Free energy of the spin-½ Heisenberg antiferromagnet on the dual bow-tie lattice at T = 5

The infinite dual bow-tie lattice has sites A, B and C in each cell (x,y). The bonds are A–B, A–B(1,0), A–C(0,−1), B–C, B–C(−1,0) and their translates, where a bare letter means cell 0. Each site has Pauli matrices σ = (X, Y, Z), and H is the sum of σᵢ·σⱼ over bonds. Bound f = −T ln tr e^(−H/T) per site.

Bounds are rounded outwards (lower ones down, upper ones up). Gaps and their scale Δ come from the printed numbers, and Δ is rounded up.

Cover the lattice with copies of a tile of N sites. The product of their Gibbs states gives Nf ≤ −T ln tr e^(−H_tile/T) + ⟨cut bonds⟩ (Gibbs–Bogoliubov). For a lower bound, put bonds related by H's symmetries in one class, and divide each coupling in the tile by the share of its class that the tiles keep. H is then the mean of that tiling's symmetric images, and as f is concave in H, Nf is at least the scaled tile's free energy.

The tile 1 = B, 2 = C, 3 = A(0,1) has these levels.
total spin 1/2: −4, 0
total spin 3/2: 2
The trace is 2e^(4/5) + 2 + 4e^(−2/5) ≈ 9.132, and the cut bonds average zero, so f ≤ −3.6863. Scaling 1–2 by 4 makes the trace 2e^(2.4422) + 2e^(−0.442) + 4e^(−1) ≈ 25.754, so f ≥ −5.4144.

The tile 1 = C(−1,0), 2 = A, 3 = B, 4 = C, 5 = B(1,0), 6 = A(−1,1), repeated by (2,0) and (0,1), has these levels.
total spin 0: −5 − √41, −4 (×2), 0, −5 + √41
total spin 1: the characteristic polynomial has the factor E⁵ + 12E⁴ + 4E³ − 256E² − 256E + 512, and the levels are −8.504, −6.383, −4 (×2), −2.243, 0, 1.024, 2, 4.106
total spin 2: 1 − √17, 0, 2 (×2), 1 + √17
total spin 3: 6
With them unrounded, the trace is e^(2.28) + 3e^(1.70) + 3e^(1.28) + 8e^(4/5) + 5e^(0.62) + … ≈ 94.95, so f ≤ −3.7944. Scaling 1–3, 2–3, 3–4, 2–5, 4–5 by 8/5 and 1–6 by 2 makes the trace e^(3.87) + 3e^(2.81) + 3e^(2.13) + 4e^(1.45) + 3e^(1.37) + … ≈ 195.77, so f ≥ −4.3975.

These are the bounds from the most compact tiles found, with times that leave out that search.
N | bonds kept | f ≥ | f ≤ | time
3 | 2 of 5 | −5.4144 | −3.6863 | 0.01 s
6 | 6 of 10 | −4.3975 | −3.7944 | 0.02 s
9 | 10 of 15 | −4.2750 | −3.8265 | 0.06 s
12 | 15 of 20 | −4.1842 | −3.8704 | 3 s

Now order the sites by y, then x, then letter. Give each a shield, a few earlier sites, and let h be its bonds to earlier sites. By strong subadditivity, f is at least the mean over sites of ⟨h⟩ − T[S(site and shield) − S(shield)]. Each term alone is at least −T ln λmax(R), where R is e^(−h/T) traced over the site.
A has the earlier neighbour C(0,−1), and R = 2.139. Its shield then grows by C(−1,0), A(−1,0), C(1,−1), C(2,−1), C(3,−1).
B has the earlier neighbours A, C(−1,0), A(−1,0), and R has eigenvalues 2.139 (×4), 2.725 (×4). Its shield then grows by C(1,−1), C(2,−1), C(−2,0).
C has the earlier neighbour B, and R = 2.139. Its shield then grows by A, C(1,−1), C(−1,0), C(2,−1), C(−2,0).
So −(5/3) ln(2.139 × 2.725 × 2.139) gives f ≥ −4.21. The Markov entropy decomposition instead minimizes that mean over density matrices that agree wherever their images under H's symmetries overlap, with shields grown to k sites. Its gap to the best tiling's f ≤ −3.8704 is given relative to Δ = 0.551, the most that the best lower bound lets f lie below −T ln 2.
k | unknown averages | f ≥ | gap/Δ | time
1 | 9 | −4.1921 | 58% | 0.2 s
2 | 10 | −4.0818 | 38% | 0.2 s
3 | 20 | −4.0254 | 28% | 0.1 s
4 | 58 | −4.0170 | 27% | 0.2 s
5 | 239 | −4.0169 | 27% | 1 s
6 | 959 | −4.0167 | 27% | 11 s

These are some uncertified averages in the density matrices that attain those bounds, with a dash where none of them holds the sites.
average | k = 1 | k = 2 | k = 6
⟨XX⟩ on A, B | −0.307 | −0.257 | −0.224
⟨XX⟩ on A, C(0,−1) | −0.235 | −0.235 | −0.234
⟨ZZ⟩ on A, C(−1,0) | 0.333 | 0.079 | 0.041
⟨ZZ⟩ on C(0,−1), C(−1,0) | – | −0.245 | −0.009
⟨ZZ⟩ on A, A(−1,0) | 0.333 | 0.333 | 0.041
⟨ZZ⟩ on C(−1,0), A(−1,0) | 0.333 | 0.083 | 0.075

For comparison, the high-temperature series −T ln 2 − (5/2)T⁻¹ − (5/3)T⁻² + (41/12)T⁻³ is no bound. It is set beside the bounds on f here.
T | k = 5 ≥ | tiles ≤ | series
20 | −13.993 | −13.959 | −13.992
10 | −7.197 | −7.129 | −7.195
5 | −4.017 | −3.870 | −4.005
5/2 | −2.833 | −2.513 | −2.781
5/4 | −2.679 | −2.122 | −2.184